Raising a lower bound with T1 and T2 operators, a few at a time: 4 electrons in 4 orbitals of disilene with its Si1–Si2 bond stretched to 2.95 Å

Disilene (H₄Si₂, SMILES [SiH2]=[SiH2], with its heavy atoms numbered from the left), with its Si1–Si2 bond stretched from 2.20 to 2.95 Å. We keep 4 electrons in 4 localized RHF/def2-SVP orbitals, and freeze the other 28. Filled in the mean field: 1 = σ(Si1–Si2), 2 = sp(Si1) − sp(Si2). Empty: 3 = π*(Si1–Si2), 4 = σ*(Si1–Si2).

Let a_p and b_p remove an up and a down electron from orbital p, and E_pq = a_p†a_q + b_p†b_q. Then H = Σ h_pq E_pq + ½ Σ (pq|rs) (E_pq E_rs − δ_qr E_ps) is defined by these rounded integrals, with h_pq = h_qp and (pq|rs) = (qp|rs) = (rs|pq). Any others are set to zero. That can drop small repulsion integrals, apart from their mean field, which we add to h. With that and the rounding, this H is only a model of the active space. Energies are in millihartree.
h11 = −1411, h22 = −1175, h33 = −998, h44 = −991, h13 = 63, h24 = −78
(11|11) = 379, (11|22) = 311, (11|33) = 281, (11|44) = 319, (22|22) = 311, (22|33) = 276, (22|44) = 272, (33|33) = 276, (33|44) = 274, (44|44) = 310
(12|12) = 86, (13|13) = 30, (14|14) = 51, (23|23) = 72, (24|24) = 22, (34|34) = 63
(11|13) = −28, (11|24) = 47, (22|13) = 14, (22|24) = 20, (33|13) = 2, (33|24) = 6, (44|13) = −25, (44|24) = 27
(12|14) = 37, (12|23) = 63, (12|34) = −37, (13|24) = −13, (14|23) = 14, (14|34) = −36, (23|34) = −44

E₀ is the lowest energy of this finite-basis H for 4 electrons with total spin 0. ⟨H⟩ is linear in the moments γ_pq = ⟨E_pq⟩ and Γ(pq|rs) = ⟨E_pq E_rs⟩ − δ_qr γ_ps, the spin-free one- and two-electron reduced density matrices (RDMs). As H is real, we can take the state to be real, with γ_pq = γ_qp and Γ(pq|rs) = Γ(rs|pq) = Γ(qp|sr). Minimizing ⟨H⟩ over all values of the moments that meet a chosen set of necessary conditions is a semidefinite program, and gives a lower bound (the variational 2-RDM method, or bootstrap).

Our operators are the excitations E_pq, the triplet excitations M_pq = √6 b_p†a_q, the singlet pairs S_pq = b_q a_p + b_p a_q, the triplet pairs T_pq = √6 a_q a_p, the hole pairs S† and T†, and c_p = √2 a_p and c†. The square roots only clear fractions. Averaging a state over all directions of its spin leaves γ and Γ unchanged, so we always do so, for trial states too. Then γ and Γ determine the averages of our operators' products, through ⟨a_p†a_q⟩ = γ_pq/2, ⟨a_p†b_r†b_s a_q⟩ = [2Γ(pq|rs) + Γ(ps|rq)]/6 and ⟨a_p†a_r†a_s a_q⟩ = [Γ(pq|rs) − Γ(ps|rq)]/6, and the same with a and b exchanged.

The N-representability conditions that we impose are:
- Sum rules, two for the number of electrons and one for the total spin: Σ γ_pp = 4, Σ_r Γ(pq|rr) = 3γ_pq and Σ_r Γ(pr|rq) = 0.
- The square O†O has ⟨O†O⟩ ≥ 0 for every real combination O of the operators in a chosen basis, so that their moment matrix ⟨A†B⟩ is positive semidefinite. It has a block for each type of operator, and the constant 1 counts as type E. Complete blocks give the P (S, T), Q (S†, T†) and G (E, M) conditions.

For a cubic operator O, the three-body terms cancel in the anticommutator {O†, O} = O†O + OO†, which we take as its square. So ⟨{O†, O}⟩ ≥ 0 is one more condition on the same moments (Erdahl). Cubic operators in the basis get blocks of their own, with entries ⟨{A†, B}⟩. The blocks Ec and Ma hold the products E_pq c_r (spin 1/2) and M_pq a_r (spin 3/2), and if complete they give the T2 condition. Sc and Ta hold S_pq c_r (spin 1/2) and T_pq a_r (spin 3/2), and give T1. Not all are independent, as S_pq c_r + S_qr c_p + S_rp c_q = 0.

This H is small enough to diagonalize, so we do that first. To make a trial state, we take the main kets of the exact lowest state, and optimize and round their amplitudes. This trial state, which we don't normalize, gives an upper bound. In its kets, pq creates the singlet pair a_p†b_q† + a_q†b_p†, and pp creates a_p†b_p†.
ψ = 500|11 22⟩ − 131|11 33⟩ − 42|22 44⟩ − 33|11 24⟩ − 33|13 22⟩ + 29|13 24⟩ + 11|33 44⟩ + 9|12 34⟩ + 9|13 44⟩ + 7|24 33⟩
Its energy is U ≈ −3437.758, and its correlation energy, counted from its first ket, is 28. The orbitals hold 1.97, 1.86, 0.14 and 0.03 electrons. By the gap we mean U minus the lower bound, and by a gain or loss a rise or fall of the lower bound. We also use E₀ to judge our progress and decide when to stop.

We start with every linear and quadratic operator in the basis. The bound is then −3439.424.

At each step we look for single operators or small groups that would rule out the current minimizer, and shortlist them, mainly by cheap estimates that use ψ. We try each candidate by solving again, and keep the one that raises the bound most per operator. Those that we show or work through are picked afterwards: the winner, and a sample that favours large gains and violations. Choices are made before rounding, and ties or very near ties are broken arbitrarily. Gains, losses and computed bounds follow from the rounded gaps, so a very small gain or loss shows as zero. Moments, matrix entries, weights and other diagnostics are each rounded from unrounded values, so they can disagree in the last digits, or show as zero when small. Numbers are computed in floating point unless they are called proved. Proved bounds are rounded outwards, and the windows between them come from the printed numbers, as do percentages. By the minimizer we mean the optimal moments, taken near their analytic centre if they aren't unique.

The dual solution is a certificate: it writes ⟨H⟩ as the bound plus nonnegative terms, such as weighted squares. A term's slack is its value in ψ, so the slacks add up to the gap and show where the bound, or ψ, falls short. In a tight certificate, an operator's square can therefore have a large weight only if the operator nearly annihilates ψ. A certificate's split into squares isn't unique, so squares that we quote in different places can come from different splits. If a square averages to −v at the minimizer, forcing it up to zero should raise the bound by about kv²/2, where k is its stiffness. A new operator often gains more than that, since it allows other squares too. One extra solve gives the stiffness of every square: 1/k = gᵀ(∇²Φ)⁻¹g, where g is the gradient of that average with respect to the independent moments, and Φ = −μ Σ log det is the interior-point solver's barrier, summed over the blocks and scalar inequalities, at the central path's point with μ = gap/200.

Step 1. The gap is 1.666. We try 22 candidates, and show 8.
Terms with most slack, taking at most one from each block: the square of E14 + 0.68 E23 − 0.68 E34 + 0.66 E12 + … with weight 90 has 0.48; the square of S13† − 0.52 S11† − 0.47 S24† − 0.13 S22† + … with weight 30 has 0.22; the square of M44 + 0.89 M11 + 0.54 M24 + 0.25 M33 + … with weight 14 has 0.22.
(a) The minimizer has Γ(34|43) = −0.020 (−0.011 in ψ; coefficient 63 in ⟨H⟩, counting every term with this moment) and γ44 = 0.039 (0.033 in ψ). For A = S34c1 and B = S22c4,
⟨{A†, A}⟩ = 4 − 2γ11 − 2γ33 − 2γ44 + Γ(11|33) + Γ(11|44) + 2Γ(33|44) + 2Γ(34|43) = −0.001
⟨{A†, B}⟩ = −2Γ(12|32) = 0.069, ⟨{B†, B}⟩ = 8 − 8γ22 − 4γ44 + 4Γ(22|22) + 4Γ(22|44) = 0.54
So O = A − 0.1B has ⟨{O†, O}⟩ = −0.0094, against 0.0021 in ψ.
Adding S22c4 and S34c1 would give the enlarged matrix the lowest eigenvalue −0.0093, whose eigenvector's square has stiffness 9800, which suggests a gain of 0.42. They gain 0.243, and separately they gain 0.000 and 0.002.
(b) The minimizer has Γ(23|32) = −0.003 (−0.007 in ψ; coefficient 72 in ⟨H⟩). For A = M11a3, B = M22a3 and C = M23a4,
⟨{A†, A}⟩ = 3γ11 − 3Γ(11|11) − Γ(11|33) − 2Γ(13|31) = 0.000
⟨{A†, B}⟩ = −Γ(11|22) − 2Γ(12|21) = 0.016, ⟨{B†, B}⟩ = 3γ22 − 3Γ(22|22) − Γ(22|33) − 2Γ(23|32) = 0.033
⟨{A†, C}⟩ = Γ(11|24) + 2Γ(12|41) = −0.01, ⟨{B†, C}⟩ = 3Γ(22|24) + Γ(23|34) − Γ(24|33) = −0.41, ⟨{C†, C}⟩ = 3γ22 − 2Γ(22|33) − 2Γ(22|44) − Γ(23|32) − Γ(24|42) + Γ(33|44) − Γ(34|43) = 5.47
So O = A − 0.9B − 0.06C has ⟨{O†, O}⟩ = −0.025, against 0.0033 in ψ.
Adding M11a3, M22a3 and M23a4 would give eigenvalue −0.013 and stiffness 3600, so we expect 0.30. They gain 0.204, and separately they gain 0.001, 0.000 and 0.000.
(c) The minimizer has γ44 = 0.039 (0.033 in ψ). For A = S12c4 and B = S22c1,
⟨{A†, A}⟩ = 4 − 2γ11 − 2γ22 − 2γ44 + 2Γ(11|22) + Γ(11|44) + 2Γ(12|21) + Γ(22|44) = 0.001
⟨{A†, B}⟩ = 2γ24 + 2Γ(12|41) − 2Γ(22|24) = 0.26, ⟨{B†, B}⟩ = 8 − 4γ11 − 8γ22 + 4Γ(11|22) + 4Γ(22|22) = 7.30
So O = A − 0.04B has ⟨{O†, O}⟩ = −0.0081, against 0.0019 in ψ.
Adding S12c4 and S22c1 would give eigenvalue −0.0088 and stiffness 8100, so we expect 0.31. They gain 0.203, though neither helps alone.
Gains from other candidates: M11a3, M22a3 and M32a4 → 0.205; S12c4, S23c4 and S44c1 → 0.299; S12c4 and S33c1 → 0.199; S33c4 and S34c1 → 0.239; S34c2 and S44c3 → 0.216.
We keep S22c4 and S34c1.

Step 2. The gap is 1.423. We try 22 candidates, and show 9.
The minimizer has γ33 = 0.1471 (0.1438 in ψ) and Γ(22|33) = 0.0234 (0.0260 in ψ). For A = S33c2, B = S23c1 and C = S33c4,
⟨{A†, A}⟩ = 8 − 4γ22 − 8γ33 + 4Γ(22|33) + 4Γ(33|33) = 0.031
⟨{A†, B}⟩ = 2γ13 + 2Γ(12|23) − 2Γ(13|33) = −0.032, ⟨{B†, B}⟩ = 4 − 2γ11 − 2γ22 − 2γ33 + Γ(11|22) + Γ(11|33) + 2Γ(22|33) + 2Γ(23|32) = 0.03
⟨{A†, C}⟩ = −4γ24 + 4Γ(24|33) = 0.52, ⟨{B†, C}⟩ = 2Γ(14|23) = −0.28, ⟨{C†, C}⟩ = 8 − 8γ33 − 4γ44 + 4Γ(33|33) + 4Γ(33|44) = 7.29
So O = A + 0.4B − 0.06C has ⟨{O†, O}⟩ = −0.013, against 0.0018 in ψ.
Adding S23c1, S33c2 and S33c4 would give eigenvalue −0.016 and stiffness 2300, so we expect 0.29. They gain 0.343, and separately they gain 0.001, 0.144 and 0.005.
Other candidates:
add | lowest eigenvector of the enlarged matrix | eigenvalue −v | eigenvector's square in ψ | k | kv²/2 | gain
M11a4, M13a4, M21a3 | M11a4 + 0.2 M21a3 − 0.07 M13a4 | −0.0091 | 0.0041 | 8000 | 0.33 | 0.223
M11a4, M13a4, M21a3, M31a2, M33a4 | 0.6 M21a3 + 0.6 M11a4 − 0.6 M33a4 − 0.1 M31a2 + … | −0.019 | 0.0009 | 4400 | 0.79 | 0.573
S11c2, S13c2, S23c1, S33c2, S33c4 | 0.5 S13c2 − 0.5 S33c2 + 0.5 S22c4 − 0.4 S23c1 + … | −0.026 | 0.0009 | 2100 | 0.71 | 1.066
S11c4, S13c2 | 0.7 S13c2 − 0.7 S11c4 + 0.2 S22c4 + 0.08 S34c1 | −0.010 | 0.0041 | 3100 | 0.16 | 0.154
S11c4, S23c1, S33c4 | 0.8 S23c1 − 0.4 S22c4 + 0.4 S11c4 − 0.2 S34c1 + … | −0.016 | 0.0003 | 2600 | 0.33 | 0.359
S22c1, S23c4, S24c3, S33c1, S44c1 | 0.6 S44c1 − 0.6 S33c1 + 0.5 S23c4 − 0.4 S24c3 + … | −0.029 | 0.0010 | 800 | 0.34 | 0.432
S33c2 | 0.8 S33c2 − 0.5 S34c1 + 0.3 S22c4 | −0.0081 | 0.00073 | 4500 | 0.15 | 0.144
S44c2 | S34c1 − 0.1 S22c4 − 0.04 S44c2 | −0.00073 | 0.00048 | 59000 | 0.016 | 0.022
We keep S11c2, S13c2, S23c1, S33c2 and S33c4.

Step 3. The gap is 0.357. We try 13 candidates, and show 7.
Slack in each block or other part of the certificate, leaving out any that rounds to zero: E 0.207, M 0.007, S 0.009, S† 0.066, Sc 0.068.
Terms with most slack: the square of E24 − 0.73 E13 − 0.51 E33 + 1 + … with weight 32 has 0.11; the square of S12† + 0.45 S14† + 0.11 S23† − 0.06 S34† with weight 69 has 0.05; the square of S13c2 + 0.77 S33c2 + 0.71 S34c1 + 0.58 S22c4 + … with weight 9.4 has 0.05.
(a) The minimizer has Γ(22|44) = 0.0460 (0.0433 in ψ). For A = M21a4 and B = M32a4,
⟨{A†, A}⟩ = 3γ22 − 2Γ(11|22) + Γ(11|44) − Γ(12|21) − Γ(14|41) − 2Γ(22|44) − Γ(24|42) = 0.0275
⟨{A†, B}⟩ = −3Γ(12|32) = 0.1099, ⟨{B†, B}⟩ = 3γ33 − 2Γ(22|33) + Γ(22|44) − Γ(23|32) − Γ(24|42) − 2Γ(33|44) − Γ(34|43) = 0.425
So O = A − 0.26B has ⟨{O†, O}⟩ = −0.00092, against 0.00010 in ψ.
Adding M21a4 and M32a4 would give eigenvalue −0.00086 and stiffness 2700, so we expect 0.001. They gain 0.001.
(b) The minimizer has γ33 = 0.148 (0.144 in ψ). For A = S23c1, B = S13c2, C = S33c2 and D = S13c4,
⟨{A†, A}⟩ = 4 − 2γ11 − 2γ22 − 2γ33 + Γ(11|22) + Γ(11|33) + 2Γ(22|33) + 2Γ(23|32) = 0.0317
⟨{A†, B}⟩ = −2 + γ11 + γ22 + γ33 − Γ(11|33) + Γ(12|21) − Γ(13|31) − Γ(22|33) − Γ(23|32) = −0.0446, ⟨{B†, B}⟩ = 4 − 2γ11 − 2γ22 − 2γ33 + Γ(11|22) + 2Γ(11|33) + 2Γ(13|31) + Γ(22|33) = 0.0667
⟨{A†, C}⟩ = 2γ13 + 2Γ(12|23) − 2Γ(13|33) = −0.0211, ⟨{B†, C}⟩ = −4γ13 + 2Γ(13|22) + 4Γ(13|33) = 0.0255, ⟨{C†, C}⟩ = 8 − 4γ22 − 8γ33 + 4Γ(22|33) + 4Γ(33|33) = 0.0339
⟨{A†, D}⟩ = γ24 + Γ(12|41) − Γ(23|34) − Γ(24|33) = −0.0120, ⟨{B†, D}⟩ = −2γ24 + Γ(11|24) + Γ(24|33) = −0.0003, ⟨{C†, D}⟩ = 2Γ(13|42) = 0.0382, ⟨{D†, D}⟩ = 4 − 2γ11 − 2γ33 − 2γ44 + 2Γ(11|33) + Γ(11|44) + 2Γ(13|31) + Γ(33|44) = 0.0672
So O = A + 0.9B − 0.6C + 0.5D has ⟨{O†, O}⟩ = −0.0030, against 0.0025 in ψ.
Adding S13c4 would give eigenvalue −0.0032 and stiffness 12000, so we expect 0.061. It gains 0.141.
Gains from other candidates: M21a3, M32a3 and M41a3 → 0.001; S11c4 → 0.014; S13c4 and S44c2 → 0.180; S14c3 → 0.141; S44c2 → 0.069.
We keep S13c4, which takes three electrons from σ(Si1–Si2), π*(Si1–Si2) and σ*(Si1–Si2). Since S13c4 takes an electron from the nearly empty σ*(Si1–Si2), and its adjoint puts an electron into the nearly full σ(Si1–Si2), both nearly annihilate ψ, and its square averages to only 0.069 there. The new certificate has S13c4 in the square of S13c2 + 0.43 S34c1 + 0.39 S22c4 + 0.37 S13c4 + …, with weight 57, and its cross terms with S13c4 supply 42 of the coefficient 94 of Γ(11|24) in ⟨H⟩.

Step 4. The gap is 0.216. We try 10 candidates, and show 4.
Slack by part: E 0.144, M 0.004, S 0.022, S† 0.014, T 0.002, T† 0.002, Sc 0.028.
Terms with most slack: the square of E24 − 0.71 E13 − 0.5 E33 + 0.98 + … with weight 27 has 0.09; the square of S34 − 0.34 S23 − 0.23 S14 − 0.06 S12 with weight 69 has 0.020.
(a) The minimizer has Γ(11|33) = 0.273 (0.266 in ψ). For A = M12a3, B = M13a4 and C = M41a3,
⟨{A†, A}⟩ = 3γ11 − 2Γ(11|22) − 2Γ(11|33) − Γ(12|21) − Γ(13|31) + Γ(22|33) − Γ(23|32) = 0.02611
⟨{A†, B}⟩ = 2Γ(11|24) + Γ(12|41) + Γ(23|34) − Γ(24|33) = −0.3759, ⟨{B†, B}⟩ = 3γ11 − 2Γ(11|33) − 2Γ(11|44) − Γ(13|31) − Γ(14|41) + Γ(33|44) − Γ(34|43) = 5.44
⟨{A†, C}⟩ = −3Γ(12|14) = 0.0527, ⟨{B†, C}⟩ = 3Γ(14|14) = −0.49, ⟨{C†, C}⟩ = 3γ44 + Γ(11|33) − 2Γ(11|44) − Γ(13|31) − Γ(14|41) − 2Γ(33|44) − Γ(34|43) = 0.42
So O = A + 0.06B − 0.05C has ⟨{O†, O}⟩ = −0.00069, against 0.00011 in ψ.
Adding M12a3, M13a4 and M41a3 would give eigenvalue −0.00080 and stiffness 44000, so we expect 0.014. They gain 0.011, though none of them helps alone.
(b) The minimizer has γ33 = 0.147 (0.144 in ψ) and Γ(13|31) = −0.1114 (−0.1079 in ψ; coefficient 30 in ⟨H⟩). For A = S13c4, B = S22c4, C = S44c2 and D = S11c2,
⟨{A†, A}⟩ = 4 − 2γ11 − 2γ33 − 2γ44 + 2Γ(11|33) + Γ(11|44) + 2Γ(13|31) + Γ(33|44) = 0.0688
⟨{A†, B}⟩ = 4Γ(12|32) = −0.1416, ⟨{B†, B}⟩ = 8 − 8γ22 − 4γ44 + 4Γ(22|22) + 4Γ(22|44) = 0.566
⟨{A†, C}⟩ = −2Γ(12|34) − 2Γ(14|32) = −0.1251, ⟨{B†, C}⟩ = 4γ24 − 4Γ(22|24) − 4Γ(24|44) = 0.000, ⟨{C†, C}⟩ = 8 − 4γ22 − 8γ44 + 4Γ(22|44) + 4Γ(44|44) = 0.565
⟨{A†, D}⟩ = 2Γ(13|24) = 0.350, ⟨{B†, D}⟩ = −4Γ(12|14) = 0.070, ⟨{C†, D}⟩ = 4Γ(14|14) = −0.65, ⟨{D†, D}⟩ = 8 − 8γ11 − 4γ22 + 4Γ(11|11) + 4Γ(11|22) = 7.25
So O = A + 0.25B + 0.2C − 0.03D has ⟨{O†, O}⟩ = −0.0018, against 0.00017 in ψ.
Adding S44c2 would give eigenvalue −0.0028 and stiffness 7000, so we expect 0.027. It gains 0.039.
Gains from other candidates: M11a2, M12a3 and M13a4 → 0.000; S11c4 → 0.017.
We keep S44c2, which takes three electrons from sp(Si1) − sp(Si2) and σ*(Si1–Si2).

Step 5. The gap is 0.177. We try 12 candidates, and show 6.
add | eigenvector | −v | in ψ | k | kv²/2 | gain
M12a3, M13a4, M41a3 | M12a3 + 0.06 M13a4 − 0.05 M41a3 | −0.00067 | 0.00016 | 71000 | 0.016 | 0.012
M12a4, M22a3, M23a4 | M22a3 + 0.2 M12a4 + 0.07 M23a4 | −0.00034 | 0.0045 | 5000 | <0.001 | 0.001
S11c3, S12c4, S22c1 | S12c4 − 0.03 S22c1 − 0.03 S11c3 | −0.00079 | 0.00072 | 36000 | 0.011 | 0.010
S11c4 | 0.8 S11c4 + 0.4 S13c2 + 0.3 S34c1 − 0.2 S13c4 + … | −0.0022 | 0.00013 | 14000 | 0.034 | 0.046
S12c4, S22c1 | S12c4 − 0.03 S22c1 | −0.00019 | 0.0016 | 25000 | <0.001 | 0.001
S12c4, S22c1, S44c3 | S12c4 − 0.03 S22c1 + 0.008 S44c3 | −0.00065 | 0.00092 | 34000 | 0.007 | 0.007
We keep S11c4, which takes three electrons from σ(Si1–Si2) and σ*(Si1–Si2). To see why S11c4 and S11c2 go together, note that S11c4|11 24⟩ = S11c2|11 22⟩. These kets have amplitudes −33 and 500 in ψ, so they cancel in S11c4 + 0.066 S11c2. Its square averages to 0.0013 in ψ, against 0.033 for S11c4 alone. The new certificate has S11c4 in the square of S11c4 + 0.85 S13c2 + 0.61 S23c1 + 0.1 S11c2 + …, with weight 22, and its cross terms with S11c4 supply 18 of the coefficient 94 of Γ(11|24) in ⟨H⟩.

Step 6. The gap is 0.131. We try 7 candidates, and show 5.
Slack by part: E 0.051, M 0.015, S 0.048, S† 0.001, T 0.001, T† 0.001, Sc 0.014.
add | eigenvector | −v | in ψ | k | kv²/2 | gain
M12a4, M22a3, M23a4, M41a2 | M22a3 + 0.1 M12a4 + 0.07 M23a4 − 0.025 M41a2 | −0.0018 | 0.0012 | 6900 | 0.011 | 0.011
M12a4, M22a3, M23a4, M41a2, M43a4 | 0.7 M22a3 + 0.7 M43a4 + 0.2 M12a4 + 0.1 M23a4 + … | −0.0036 | 0.0023 | 1900 | 0.012 | 0.012
S11c3, S12c4, S22c1 | S12c4 − 0.03 S22c1 − 0.03 S11c3 | −0.00017 | 0.00074 | 39000 | 0.001 | 0.001
S11c3, S22c1, S24c1, S24c3, S44c3 | 0.9 S24c1 + 0.3 S24c3 + 0.2 S11c3 − 0.05 S44c3 + … | −0.0042 | 0.00007 | 4100 | 0.036 | 0.035
S11c3, S22c1, S24c1, S44c3 | S24c1 + 0.2 S11c3 + 0.07 S22c1 − 0.03 S44c3 | −0.0025 | 0.0016 | 4100 | 0.013 | 0.012
We keep S11c3, S22c1, S24c1, S24c3 and S44c3. Note that S24c1|11 24⟩ = S22c1|11 22⟩. These kets have amplitudes −33 and 500 in ψ, so they cancel in S24c1 + 0.066 S22c1. Its square averages to 0.032 in ψ, against 0.068 for S24c1 alone. The new certificate has S22c1 in the square of S24c1 + 0.35 S24c3 + 0.19 S11c3 + 0.05 S22c1 + …, with weight 15, and its cross terms with S22c1 supply 6.2 of the coefficient 40 of Γ(22|24) in ⟨H⟩.

With 15 operators added, the bound is −3437.854 and the gap is 0.096. We stop here, because little is left to gain in this way.

To judge what completing one block would gain, we can add up kv²/2 over the negative eigenvectors that it would have at the last minimizer:
block | lowest eigenvalue | Σ kv²/2 | gain
Ec | −0.0015 | 0.28 | 0.070
Ma | −0.0022 | 0.039 | 0.026
Sc | −0.0026 | 0.038 | 0.026
Ta | 0 | 0 | 0.000
Completing every cubic block would leave a gap of 0.026.

To see which of the first 5 choices still matter, we take each out of the final basis in turn:
operators | gain when added | loss if removed now
S22c4, S34c1 | 0.243 | 0.204
S11c2, S13c2, S23c1, S33c2, S33c4 | 1.066 | 0.867
S13c4 | 0.141 | 0.125
S44c2 | 0.039 | 0.088
S11c4 | 0.046 | 0.024

Call an orbital full if it holds over 1.5 electrons in ψ, empty if under 0.5, and otherwise half-full. This is what the bound loses when a whole class of operators is taken out of the basis, leaving aside the constant and any linear operators:
block | takes electrons from | puts them into | operators | loss
Sc | full, full, full | – | 2 | 0.104
Sc | empty, full, full | – | 6 | 0.783
Sc | empty, empty, full | – | 5 | 0.641
Sc | empty, empty, empty | – | 2 | 0.154

The sum-of-squares certificate for the conditions that we chose, rounded to rational numbers and verified in exact arithmetic, proves E₀ ≥ −3437.855. These are some of its main squares:
weight | operator | slack
25 | M23 − 0.34 M12 + 0.32 M34 − 0.23 M32 + … | 0.010
86 | S23c1 + 0.56 S13c2 + 0.37 S13c4 + 0.35 S33c2 + … | 0.002
49 | S34c1 + 0.19 S11c4 + 0.17 S33c2 − 0.12 S22c4 + … | 0.005
27 | S13c4 − 0.6 S33c2 + 0.18 S44c2 + 0.14 S22c4 + … | 0.004
15 | S24c1 + 0.35 S24c3 + 0.19 S11c3 − 0.06 S44c3 + … | 0.001
4.9 | S13c2 + 0.82 S11c4 + 0.64 S22c4 + 0.49 S33c2 + … | 0.001
Since S13c2 takes an electron from the nearly empty π*(Si1–Si2), and its adjoint puts an electron into the nearly full σ(Si1–Si2), both nearly annihilate ψ, and its square averages to only 0.069 there.

With the trial state, we have proved −3437.855 ≤ E₀ ≤ −3437.757, a window of 0.098, or 0.35% of ψ's correlation energy. Our earlier diagonalization gave E₀ ≈ −3437.782, so the lower bound is off by 0.073 and the upper by 0.025.